A local average in the Ising antiferromagnet in a field on the square–hexagon–dodecagon lattice

The infinite square–hexagon–dodecagon lattice has sites A to L in each cell (x,y). The bonds are A–B, A–C, A–L(0,−1), B–D, B–K(1,−1), C–D, C–E, D–F, E–G, E–H, F–I, F–J, G–J(−1,0), G–K, H–I, H–K, I–L, J–L and their translates, where a bare letter means cell 0. Each site has a spin + or −, and δᵢⱼ is 1 for equal spins and 0 otherwise, while uᵢ is 1 for + and 0 for −. The Boltzmann weight has a factor (2/3)^δᵢⱼ for each bond and (5/2)^uᵢ for each site. Up to a shift of the energy's zero, that is H = −ΣJσᵢσⱼ − hΣσᵢ with βJ = −0.203 and βh = 0.458. Bound ⟨uᵢ⟩ on site L, averaged over the lattice's symmetries, in any periodic Gibbs state.

Bounds are rounded outwards (lower ones down, upper ones up), and the gaps between them come from the printed numbers.

Averaging over lattice symmetries keeps a state Gibbs. In a Gibbs state any finite set of free sites has Boltzmann probabilities given its boundary (the Dobrushin–Lanford–Ruelle equations), but the boundary's distribution is unknown. So any quantity's average lies between its least and greatest conditional mean, and terms that average to zero by symmetry may be added to it first. The tables give these conditional means, with one boundary state for each distinct row of means, and in each ⟨X⟩ is the wanted average.

Let site 0 = A be free, with the boundary 1 = B, 2 = C, 3 = L(0,−1). Take X = u₀ and Y = (u₁ + u₂ + u₃)/3. By symmetry ⟨X⟩ = ⟨Y⟩.
boundary | odds +:− | X | Y | X − (15/47)(X − Y) | X − (1/3)(X − Y)
+++ | 20:27 | 20/47 | 1 | 0.609 | 0.617
++− | 5:3 | 5/8 | 2/3 | 0.638 | 23/36
+−− | 15:4 | 15/19 | 1/3 | 0.644 | 0.637
−−− | 135:16 | 135/151 | 0 | 4320/7097 | 0.596
X − (15/47)(X − Y) is least at −−−, so ⟨X⟩ ≥ 4320/7097. X − (1/3)(X − Y) is greatest at ++−, so ⟨X⟩ ≤ 23/36.

Let sites 0 = A and 1 = B be free, with the boundary 2 = C, 3 = L(0,−1), 4 = D, 5 = K(1,−1). Take X = (u₀ + u₁)/2, Y = (u₂ + u₃ + u₄ + u₅)/4, V = δ₀₁ and W = δ₂₄. By symmetry ⟨X⟩ = ⟨Y⟩ and ⟨V⟩ = ⟨W⟩.
boundary | odds ++:+−:−+:−− | X | Y | V | W | X − (12/53)(X − Y) + (1/81)(V − W) | X − (16/67)(X − Y)
++++ | 100:135:135:81 | 235/451 | 1 | 181/451 | 1 | 0.622 | 0.635
+++− | 100:60:135:36 | 395/662 | 3/4 | 136/331 | 1 | 0.624 | 0.633
++−+ | 100:60:135:36 | 395/662 | 3/4 | 136/331 | 0 | 0.636 | 0.633
++−− | 300:80:405:48 | 155/238 | 1/2 | 348/833 | 0 | 0.622 | 0.615
+−+− | 25:15:15:4 | 40/59 | 1/2 | 29/59 | 1 | 0.631 | 2512/3953
+−−+ | 25:15:15:4 | 40/59 | 1/2 | 29/59 | 0 | 0.644 | 2512/3953
+−−− | 225:60:135:16 | 645/872 | 1/4 | 241/436 | 0 | 0.636 | 0.623
−+−− | 225:60:135:16 | 645/872 | 1/4 | 241/436 | 1 | 0.623 | 0.623
−−−− | 2025:540:540:64 | 0.8094 | 0 | 0.6592 | 1 | 0.6219 | 0.616
X − (12/53)(X − Y) + (1/81)(V − W) is least at −−−−, so ⟨X⟩ ≥ 0.6219. X − (16/67)(X − Y) is greatest at +−+− and +−−+, so ⟨X⟩ ≤ 2512/3953.

Let sites 0 = A, 1 = B and 2 = C be free, with the boundary 3 = L(0,−1), 4 = D, 5 = K(1,−1), 6 = E. Take X = u₀, Y = u₃, V = u₁ and W = u₂. By symmetry ⟨X⟩ = ⟨Y⟩, ⟨X⟩ = ⟨V⟩ and ⟨X⟩ = ⟨W⟩.
boundary | X | Y | V | W | X − (8/79)(X − Y) − (9/71)(X − V) − (7/59)(X − W) | X − (11/93)(X − Y) − (2/17)(X − V) − (2/17)(X − W)
++++ | 0.6151 | 1 | 0.5023 | 0.5023 | 0.6264 | 0.6341
+++− | 235/406 | 1 | 0.510 | 0.694 | 0.6264 | 0.634
++−+ | 235/406 | 1 | 0.694 | 0.510 | 0.628 | 0.634
++−− | 0.542 | 1 | 0.700 | 0.700 | 0.627 | 0.633
+−+− | 160/311 | 1 | 0.705 | 0.840 | 0.6264 | 0.633
+−−+ | 160/311 | 1 | 0.840 | 0.705 | 0.628 | 0.633
+−−− | 0.48717 | 1 | 0.84310 | 0.84310 | 0.6264 | 0.632
−+++ | 0.7824 | 0 | 0.4689 | 0.4689 | 0.6262 | 0.616
−++− | 235/311 | 0 | 295/622 | 0.6652 | 0.633 | 0.623
−+−+ | 235/311 | 0 | 0.6652 | 295/622 | 0.634 | 0.623
−+−− | 0.7267 | 0 | 0.6699 | 0.6699 | 0.639 | 0.627
−−+− | 360/511 | 0 | 0.674 | 0.820 | 0.643 | 0.631
−−−+ | 360/511 | 0 | 0.820 | 0.674 | 0.644 | 0.631
−−−− | 0.681 | 0 | 0.823 | 0.823 | 0.647 | 0.634
X − (8/79)(X − Y) − (9/71)(X − V) − (7/59)(X − W) is least at −+++, so ⟨X⟩ ≥ 0.6262. X − (11/93)(X − Y) − (2/17)(X − V) − (2/17)(X − W) is greatest at ++++, so ⟨X⟩ ≤ 0.6341.

Using every such identity gives a linear program for the boundary states' probabilities. Each row below adds one set of free sites, which replaces any that it contains. Gaps are relative to |⟨uᵢ⟩ − 1/2|, the distance from random states, which is 0.130 at the last row's midpoint.
region added | unknowns | ⟨uᵢ⟩ ≥ | ⟨uᵢ⟩ ≤ | gap | time
each single site | 8 | 0.608 | 0.639 | 24% | 0.01 s
A, B | 10 | 0.622 | 0.635 | 10% | <0.01 s
A, C | 20 | 0.6264 | 0.6335 | 5.5% | 0.01 s
L(0,−1), A | 30 | 0.6271 | 0.6335 | 4.9% | 0.03 s
A, B, C | 26 | 0.6279 | 0.6319 | 3.1% | 0.04 s
K(1,−1), A, B | 48 | 0.6287 | 0.6314 | 2.1% | 0.05 s
A, B, C, D | 39 | 0.6287 | 0.6314 | 2.1% | 0.03 s
A, B, C, D, E | 32 | 0.62963 | 0.63024 | 0.47% | 0.03 s
J(0,−1), L(0,−1), G(1,−1), K(1,−1), A, B | 48 | 0.62963 | 0.63023 | 0.46% | 0.04 s
A, B, C, D, E, F, H | 80 | 0.62969 | 0.63012 | 0.33% | 0.2 s

In row 10, the range is [0.5640, 0.6780] from one region and its own symmetries alone, [0.6296, 0.6303] with identities between single sites and [0.6296, 0.6302] with those between pairs. With the weight (2/3)^(δᵢⱼ) changed to w^(δᵢⱼ), row 10 gives [0.5424, 0.5593] at w = 1/3, [0.5888, 0.5923] at w = 1/2, [0.6626, 0.6628] at w = 4/5 and [0.6817, 0.6818] at w = 7/8.